Weighted cluster bounds for the Hubbard model with exchange on the square lattice with diagonal bonds at n = 1

Spin-½ electrons move on an infinite two-dimensional lattice. The bond vectors, in the lattice basis, are of two types:
  α (sides): (1,0), (0,1), with t = 1, J = −0.4
  β (diagonals): (1,1), (1,−1), with t = −0.5, J = −0.1
Each site has eight bonds.

  H = Σ_bonds [−t T_ij + J S_i·S_j] + Σ_sites U d_i,

with T_ij = Σ_σ (c†_iσ c_jσ + h.c.), n_i = n_i↑ + n_i↓, d_i = n_i↑ n_i↓ and S_i the spin at i. Here U = 16. There is n = 1 electron per site, and e is the ground-state energy per site. How well do clusters of 2 to 8 sites bound e from below?

Bounds are rounded outwards (lower ones down, upper ones up), and levels are rounded down unless marked “about”; a tiny safety margin can shift even round values. Unless stated otherwise, gaps and percentages come from the printed numbers.

Single bonds. Sharing each site's terms equally among its bonds writes H − μ Σ n_i, with μ = 2, as a sum of two-site operators h.
  α, 2 per cell: h = −T_12 − 0.4 S_1·S_2 + 2(d_1 + d_2) − 0.25(n_1 + n_2). Its covalent and even ionic singlets form [[−0.2, −2], [−2, 1.5]]. With N = 0 to 4 electrons the lowest levels are 0, −1.25, 0.65 − 0.05√1889 ≥ −1.5232, 0.25 and 3.
  β, 2 per cell: h = 0.5 T_12 − 0.1 S_1·S_2 + 2(d_1 + d_2) − 0.25(n_1 + n_2). Its covalent and even ionic singlets form [[−0.425, 1], [1, 1.5]]. The levels are 0, −0.75, −0.8505, 0.75 and 3.
A cell has ⟨Σ n_i⟩ = 1, so e ≥ 2 × (−1.5232) + 2 × (−0.8505) + 2 = −2.7474.

Upper bounds come from trial states. Uncorrelated sites, filled at random so as to minimize just the on-site terms, have energy 0. A Hartree–Fock state (local spins up to 0.50, a net spin of 0.50 per site) gives e ≤ −0.249999. Separate strips holding 3/4 of the bonds, in matrix-product states of bond dimension 1, give e ≤ −0.199999. A gap is the distance from a lower bound to −0.249999, relative to the energy 0.249999 gained over the uncorrelated sites.

Anderson's clusters. Averaging a ground state over the lattice's symmetries keeps its energy and gives equivalent terms equal means. So if a cluster operator h has the same total coefficient, for each type of term, as one cell of H − μ Σ n_i, then e − μ = ⟨h⟩, which is at least the lowest level λ of h over all sectors of particle number and Sᶻ. Each bound has its own best μ, and a cluster's means refer to a mixture of the lowest states of h with the right density. The table gives the lower bound on e when each total is shared equally, and when the shares are optimized. Sites are named by position, so 10 is the site at (1,0).
row | sites | shape | bonds | largest sector | equal weights | optimized | gap | seconds
(a) | 00 01 10 | triangle | 2α 1β | 9 | −0.894235 | −0.825611 | 230% | 0.1
(b) | 00 01 10 11 | complete graph | 4α 2β | 36 | −0.516802 | −0.516802 | 107% | <0.1
(c) | 00 01 02 10 11 | five triangles | 5α 3β | 100 | −0.440644 | −0.374231 | 50% | 0.7
(d) | 00 01 02 10 11 12 | eight triangles | 7α 4β | 400 | −0.373609 | −0.310226 | 24% | 0.5
(e) | 01 02 10 11 12 20 21 | ten triangles | 8α 6β | 1225 | −0.328135 | −0.278017 | 11% | 3
(f) | 00 01 02 10 11 12 21 | ten triangles | 8α 6β | 1225 | −0.331429 | −0.273991 | 9.6% | 6
(g) | 00 01 02 10 11 12 20 21 | 13 triangles | 10α 7β | 4900 | −0.303171 | −0.250001 | 0.00080% | 26
Optimized, (e) with 7 sites beats every equal-weight row.

Number the sites as listed, from 1. Row (a) has bonds α 12 13, β 23. Its optimized weights, at μ = 3.97, round to
  h = −2(T_12 + T_13)/2 + T_23 − 0.8(S_1·S_2 + S_1·S_3)/2 − 0.2 S_2·S_3 + 3.58 d_1 + 12.42(d_2 + d_3)/2 − 0.7 n_1 − 3.27(n_2 + n_3)/2.
With 0, 1, 2, … electrons the lowest levels are about 0.00, −2.64, −4.793, −4.796, −2.91, 1.88, 8.06. The proved minimum gives e ≥ −4.795664 + 3.97 = −0.825664. A separate certificate, not shown, has less rounded coefficients, and its own minimum over all particle numbers gives −0.825611.

Row (c) has bonds α 12 14 23 25 45, β 15 24 35. Its optimized weights, at μ = 8.678, round to
  h = −0.355 T_12 − 0.269 T_14 − 0.191 T_23 − 0.672 T_25 − 0.513 T_45 + 0.441 T_15 + 0.272 T_24 + 0.287 T_35 − 0.134 S_1·S_2 − 0.117 S_1·S_4 − 0.053 S_2·S_3 − 0.291 S_2·S_5 − 0.205 S_4·S_5 − 0.089 S_1·S_5 − 0.047 S_2·S_4 − 0.064 S_3·S_5 + 2.338 d_1 + 3.927 d_2 + 0.012 d_3 + 1.92 d_4 + 7.803 d_5 − 1.181 n_1 − 2.301 n_2 + 0.003 n_3 − 1.063 n_4 − 4.136 n_5.
The levels are about 0.00, −4.44, −6.86, −8.31, −9.052, −9.052, −9.052, −8.47, −7.64, −5.46, −1.36. The proved minimum gives e ≥ −9.052443 + 8.678 = −0.374443. A separate certificate with less rounded coefficients gives −0.374231.

Row (d) has bonds α 12 14 23 25 36 45 56, β 15 24 26 35. Its optimized weights, at μ = 7.36, round to
  h = −1.13(T_12 + T_23 + T_45 + T_56)/4 − 0.23(T_14 + T_36)/2 − 0.64 T_25 + (T_15 + T_24 + T_26 + T_35)/4 − 0.42(S_1·S_2 + S_2·S_3 + S_4·S_5 + S_5·S_6)/4 − 0.1(S_1·S_4 + S_3·S_6)/2 − 0.28 S_2·S_5 − 0.2(S_1·S_5 + S_2·S_4 + S_2·S_6 + S_3·S_5)/4 + 3.77(d_1 + d_3 + d_4 + d_6)/4 + 12.23(d_2 + d_5)/2 − 1.02(n_1 + n_3 + n_4 + n_6)/4 − 6.34(n_2 + n_5)/2.
The levels are about 0.00, −3.81, −6.62, −7.03, −7.44, −7.664, −7.672, −7.24, −6.63, −5.89, −5.11, −2.50, 1.28. The proved minimum gives e ≥ −7.671648 + 7.36 = −0.311648. A separate certificate with less rounded coefficients gives −0.310226.

Row (e) has bonds α 12 14 25 34 36 45 47 67, β 13 15 24 37 46 57. In its certificate, at μ = 9.34, h is the sum over rows of the coefficient times the average of the operators.
operators | equal share | mean at equal shares (uncertified) | optimized coefficient, rounded
T_ij on α bonds, total −2:
  T_12, T_25, T_36, T_67 | 1/2 | 0.29 | −0.44
  T_14, T_34, T_45, T_47 | 1/2 | 0.33 | −1.56
T_ij on β bonds, total 1:
  T_13, T_57 | 1/3 | −0.35 | 0.25
  T_15, T_37 | 1/3 | −0.14 | 0.24
  T_24, T_46 | 1/3 | −0.24 | 0.51
d_i, total 16:
  d_1, d_3, d_5, d_7 | 4/7 | 0.03 | 6.97
  d_2, d_6 | 2/7 | 0.02 | 0.99
  d_4 | 1/7 | 0.05 | 8.04
S_i·S_j on α bonds, total −0.8:
  S_1·S_2, S_2·S_5, S_3·S_6, S_6·S_7 | 1/2 | −0.05 | −0.21
  S_1·S_4, S_3·S_4, S_4·S_5, S_4·S_7 | 1/2 | −0.10 | −0.59
S_i·S_j on β bonds, total −0.2:
  S_1·S_3, S_5·S_7 | 1/3 | −0.32 | −0.04
  S_1·S_5, S_3·S_7 | 1/3 | −0.002 | −0.05
  S_2·S_4, S_4·S_6 | 1/3 | −0.10 | −0.11
n_i, total −9.34:
  n_1, n_3, n_5, n_7 | 4/7 | 1.00 | −4.09
  n_2, n_6 | 2/7 | 1.00 | −0.75
  n_4 | 1/7 | 1.01 | −4.5
The levels are about 0.00, −4.68, −5.98, −7.09, −8.15, −8.94, −9.36, −9.619, −9.593, −9.45, −9.06, −8.43, −7.76, −6.48, −2.68. The proved minimum gives e ≥ −9.619346 + 9.34 = −0.279346. A separate certificate with less rounded coefficients gives −0.278017. Equal weights let ⟨S_1·S_5⟩ exceed ⟨S_1·S_3⟩ by 0.31, and the optimum brings both to about −0.17.

Reweighting (e) gains 0.050118, or 64% of its gap at equal weights. By the unrounded bounds of separate runs, reweighting only S_i·S_j gives 6% of that gain, only T_ij gives 5%, only d_i gives 3% and only n_i gives under 1%. Reweighting all but S_i·S_j gives 76%, all but T_ij gives 33%, all but d_i gives 6% and all but n_i gives 17%.

The gap 0.028018 of (e) splits among the terms of H by the difference of their uncertified means:
term | coefficient per site | mean in the bound | in the best trial state | part of the gap
T_ij on α bonds | −2 | 0.17442 | 0.00000 | 0.349
T_ij on β bonds | 1 | −0.28606 | 0.00000 | 0.286
d_i | 16 | 0.02173 | 0.00000 | −0.348
S_i·S_j on α bonds | −0.8 | 0.03217 | 0.25000 | −0.174
S_i·S_j on β bonds | −0.2 | −0.17433 | 0.25000 | −0.085

Result: −0.250001 ≤ e ≤ −0.249999, so the bounds meet to within a few units of the last digit. The lower bound comes from row (g), by a separate certificate that is not shown.